A Delsarte–Yudin test of a set of 4 × 4 × 4 product states as a ground state of exp(−r²) on ℂP⁷

N = 64 pure states of a system with 8 levels act as classical particles. Unit vectors x and y have the distance r = √(1 − |⟨x,y⟩|²). The energy E sums exp(−r²) over all 2016 pairs, and E₀ is its minimum. The candidate is the products of one each of a qubit's 4 tetrahedral states, a qubit's 4 tetrahedral states and a qubit's 4 tetrahedral states.

Bounds are rounded outwards (lower ones down, upper ones up). Unlike other decimals, differences from a bound (also as percentages) use its printed value.

Squared overlaps multiply. Within the factors they are 1 (×1), 1/3 (×3); 1 (×1), 1/3 (×3); 1 (×1), 1/3 (×3).

With t = |⟨x,y⟩|², a pair has f(t) = exp(t − 1). The zonal polynomials of ℂP⁷ are P₁ = (8t − 1)/7, P₂ = (45t² − 18t + 1)/28, P₃ = (220t³ − 165t² + 30t − 1)/84, P₄ = (1001t⁴ − 1144t³ + 396t² − 44t + 1)/210, P₅ = (4368t⁵ − 6825t⁴ + 3640t³ − 780t² + 60t − 1)/462, … Decimals are calculated from unrounded values, and then rounded.
t | partners n | f | P₁ | P₂ | P₃ | P₄ | P₅
1/27 | 27 | 0.3817601 | −19/189 | 8/567 | −512/413343 | −0.00067932 | 0.00070272
1/9 | 27 | 0.4111123 | −1/63 | −1/63 | 109/15309 | −1367/688905 | 629/4546773
1/3 | 9 | 0.5134171 | 5/21 | 0 | −8/567 | 13/8505 | 5/2673
So E/N = ½ Σ n f = 13.01415. The candidate's structure factors S_k = 1 + Σ n P_k are S₁ = 0, S₂ = 20/21, S₃ = 15796/15309, S₄ = 0.94184, S₅ = 1.0395, so it's a 1-design. Any configuration's S_k are sums of squares, and for h = Σ c_k P_k,
2E/N = 64c₀ − h(1) + Σ n (f − h) + Σ_(k≥1) c_k S_k.
A bound needs h ≤ f and c₁, c₂, … ≥ 0.

Interpolating f at its own 1/27, 1/27, 1/9, 1/9, 1/3, 1/3 gives Newton coefficients 0.3817601, 0.3817601, 0.1956817, 0.06603646, 0.01740273, 0.003603465, and h = 0.4195354 + 0.3961294 P₁ + 0.1480395 P₂ + 0.03133676 P₃ + 0.004356146 P₄ + 0.0003811357 P₅. It proves E₀/N ≥ 12.9252, and misses the candidate by (c₂S₂ + c₃S₃ + c₄S₄ + c₅S₅)/2 ≈ 0.089.

With S₁ = 0 the 63 partners have the mean t = 1/9, so Jensen's inequality suggests a tangent there. At t = 1/9, f = 0.4111123 and f′ = 0.4111123, so the tangent is h = 0.4168222 + 0.3597233 P₁. The slack f − h = (t − 1/9)² f⁽²⁾(ξ)/2 is nonnegative, like every derivative of f. Hence E₀/N ≥ (64c₀ − h(1))/2 ≈ (64 × 0.4168222 − 0.77655)/2, and
12.9500 ≤ E₀/N ≤ 13.0142.

These bounds differ by 0.0642, which is 32% of the 0.201 saved over random positions. Of the slack, 23.2% comes from t = 1/27 and 76.8% from t = 1/3. The candidate is not a ground state: numerical descent reaches a verified E/N ≤ 12.9545, which is below the candidate's E/N by 0.0597, or 93% of the gap. So 12.9500 ≤ E₀/N ≤ 12.9545.